A lower bound worked in full for HOB⁻ with B–O–H at 135°, (3e, 3o)

The model geometry is Cs, with these bond lengths in Å: B–O 1.40; O–H 0.97. Angle: H–O–B 107°. From there the angle B–O–H is set to 135°. H is the Coulomb Hamiltonian of 3 electrons in the 3 natural orbitals of a ²A′ CASSCF/cc-pVDZ solution, with 6 inner orbitals (6 a′) kept full.

Orbitals (Cs labels; outer means beyond the valence shells):
1 (a″): O 2pπ
2 (a′): B 2p
3 (a″): partly outer O p

With E_pq = Σ_σ a†_pσ a_qσ, and leaving out the constant energy of the nuclei and inner orbitals, H = Σ h_pq E_pq + ½ Σ (pq|rs)(E_pq E_rs − δ_qr E_ps). The integrals below, rounded to whole millihartrees (mEh), define this finite model, whose lower bounds say nothing about the continuum. Those not related to them by permutation symmetry are zero.
h₁₁ = −1268, h₂₂ = −537, h₃₃ = −325, h₁₃ = −208
(11|11) = 686, (22|22) = 368, (33|33) = 553, (11|22) = 303, (11|33) = 593, (22|33) = 314
(12|12) = 4, (13|13) = 159, (23|23) = 8
(11|13) = 200, (12|23) = −2, (13|22) = 3, (13|33) = 163

Enclose its lowest doublet energy E by a trial state and a certificate short enough to check.

Energy bounds are rounded outwards (lower ones down, upper ones up), and floors on eigenvalues and the certificate's constant are rounded down. Gaps come from the printed energies.

The determinant Φ with occupations |210⟩ has E₀ = 2h₁₁ + h₂₂ + (11|11) + 2(11|22) − (12|12) = −1785. These orthogonal functions have its spin:
E₃₁²Φ/2, with coupling to Φ (13|13) = 159, lies −2h₁₁ + 2h₃₃ − (11|11) + (33|33) − 2(11|22) + 2(22|33) + (12|12) − (23|23) = 1771 above it
On Φ and these, H − E₀ has the lower triangle [0; 159, 1771]. The coefficients 1, −0.09 give E ≤ −1785 − 14.2749/1.0081 ≤ −1799.16. Full CI, which is numerically exact, gives E ≤ −1799.171, so the correlation energy E₀ − E is 14.171 mEh.

On 3 electrons, H is a sum over pairs of K = (h + h′)/2 + v, where h and h′ act on the pair's two electrons and v is their repulsion. A doublet has on average 1.5 singlet and 1.5 triplet pairs. Each costs at least K's lowest eigenvalue for its spin (the D condition). The normalized pair 11 has 2×(−1268)/2 + 686 = −582.0, and 12 has (−1268 − 537)/2 + 303 ± 4. Here are K's blocks, as rounded lower triangles, each with a floor on its eigenvalues that was proved by exact elimination.
Singlet 11, 13, 22, 33: [−582.0; 135.8, −44.5; 4.0, −2.8, −169.0; 159.0, 83.4, 8.0, 228.0] ≥ −636.2
Singlet 12, 23: [−595.5; −103.0, −109.0] ≥ −616.5
Triplet 12, 23: [−603.5; 99.0, −125.0] ≥ −623.2
Triplet 13: −362.5
So E ≥ −1.5×636.2 − 1.5×623.2 = −1889.1, a gap of 635% of the correlation energy.

Holes give the Q condition. The full shell has the Fock elements F₁₁ = −1268 + 686 + 2×303 − 4 + 2×593 − 159 = 1047, F₂₂ = −537 + 368 + 2×303 − 4 + 2×314 − 8 = 1053, F₃₃ = −325 + 553 + 2×593 − 159 + 2×314 − 8 = 1875 and F₁₃ = 163, and the energy tr(h + F) = 1845. Its 3 holes have −F for h and the same repulsion, and form 1.5 singlet and 1.5 triplet pairs.
Singlet 11, 13, 22, 33: [−361.0; 167.6, −709.0; 4.0, −2.8, −685.0; 159.0, 115.3, 8.0, −1322.0] ≥ −1360.1
Singlet 12, 23: [−743.0; −80.5, −1142.0] ≥ −1157.7
Triplet 12, 23: [−751.0; 76.5, −1158.0] ≥ −1172.0
Triplet 13: −1027.0
So E ≥ 1845 − 1.5×1360.1 − 1.5×1172.0 ≥ −1953.2, a gap of 1087%.

Subtracting squares first does better. Let γ_pq = ⟨E_pq⟩ and Γ_pq,rs = Σ_στ ⟨a†_pσ a†_qτ a_sτ a_rσ⟩ = Γ_qp,sr = Γ_rs,pq in a real state, so that ⟨H⟩ = Σ h_pq γ_pq + ½ Σ (pr|qs) Γ_pq,rs. ‖B‖² is ⟨B†B⟩ summed over any spin components, P†_pq = a†_p↑a†_q↓ + a†_q↑a†_p↓ (one term if p = q), and σ_pq = a†_p σ a_q with Pauli's matrices.
s₁ = ‖E₁₃ − 0.7E₂₂ + 0.09E₃₁ + 0.69‖² = 0.4761 + 0.0081γ₁₁ − 0.476γ₂₂ + γ₃₃ + 1.5042γ₁₃ + 1.0081Γ₁₃,₃₁ + 0.49Γ₂₂,₂₂ + 0.18Γ₁₁,₃₃ − 1.526Γ₁₂,₃₂
s₂ = ‖σ₁₁‖² = 3γ₁₁ − 3Γ₁₁,₁₁
s₃ = ‖P†₁₁ + 0.09P†₃₃‖² = 1.0081 − γ₁₁ − 0.0081γ₃₃ + 0.5Γ₁₁,₁₁ + 0.00405Γ₃₃,₃₃ + 0.09Γ₁₁,₃₃
s₄ = ‖σ₁₃ − 0.09σ₃₁ + 0.01σ₂₂‖² = 0.0243γ₁₁ + 0.0003γ₂₂ + 3γ₃₃ − 2.0162Γ₁₃,₁₃ − 1.0081Γ₁₃,₃₁ − 0.0003Γ₂₂,₂₂ + 0.54Γ₁₁,₃₃ − 0.0364Γ₁₂,₂₃ − 0.0182Γ₁₂,₃₂

In ⟨H⟩ − 258.3s₁ − 83.8s₂ − 652.6s₃ − 97.4s₄, these coefficients change:
constant: −0.4761×258.3 − 1.0081×652.6 ≥ −780.87
γ₁₁: −1268 − 0.0081×258.3 − 3×83.8 + 652.6 − 0.0243×97.4 ≈ −871.26
γ₂₂: −537 + 0.476×258.3 − 0.0003×97.4 ≈ −414.08
γ₃₃: −325 − 258.3 + 0.0081×652.6 − 3×97.4 ≈ −870.21
γ₁₃: −416 − 1.5042×258.3 ≈ −804.53
Γ₁₁,₁₁: 343 + 3×83.8 − 0.5×652.6 = 268.1
Γ₁₃,₁₃: 593 + 2.0162×97.4 ≈ 789.38
Γ₁₃,₃₁: 159 − 1.0081×258.3 + 1.0081×97.4 ≈ −3.2
Γ₂₂,₂₂: 184 − 0.49×258.3 + 0.0003×97.4 ≈ 57.46
Γ₃₃,₃₃: 276.5 − 0.00405×652.6 ≈ 273.86
Γ₁₁,₃₃: 159 − 0.18×258.3 − 0.09×652.6 − 0.54×97.4 ≈ 1.18
Γ₁₂,₂₃: −4 + 0.0364×97.4 ≈ −0.45
Γ₁₂,₃₂: 6 + 1.526×258.3 + 0.0182×97.4 ≈ 401.94
Sharing each, unrounded, among its equal moments gives new integrals, and a new K.
Singlet 11, 13, 22, 33: [−335.06; −1.60, −84.56; 4.00, −2.83, −299.15; 1.18, −53.93, 8.00, −322.50] ≥ −335.60
Singlet 12, 23: [−335.67; −0.39, −320.15] ≥ −335.68
Triplet 12, 23: [−343.67; −0.06, −336.15] ≥ −343.68
Triplet 13: at least −78.16
So E ≥ −780.87 − 1.5×335.68 − 1.5×343.68 = −1799.91, a gap of 5.2%, and with the short trial state −1799.91 ≤ E ≤ −1799.16.

What each square buys, with the weights optimized afresh each time:
square | E ≥ with those up to it | E ≥ with all but it
s₁ | −1847.3 | −1879.8
s₂ | −1813.4 | −1834.6
s₃ | −1804.1 | −1809.3
s₄ | −1799.8 | −1804.1

A semidefinite program over all squares of aa, a†a† and a†a (DQG) certifies −1799.184 (a gap of 0.092%, in 0.04 s). Adding T1 and T2′, the sums of two squares of cubic operators whose three-electron terms cancel, gives −1799.172 (exact but for rounding).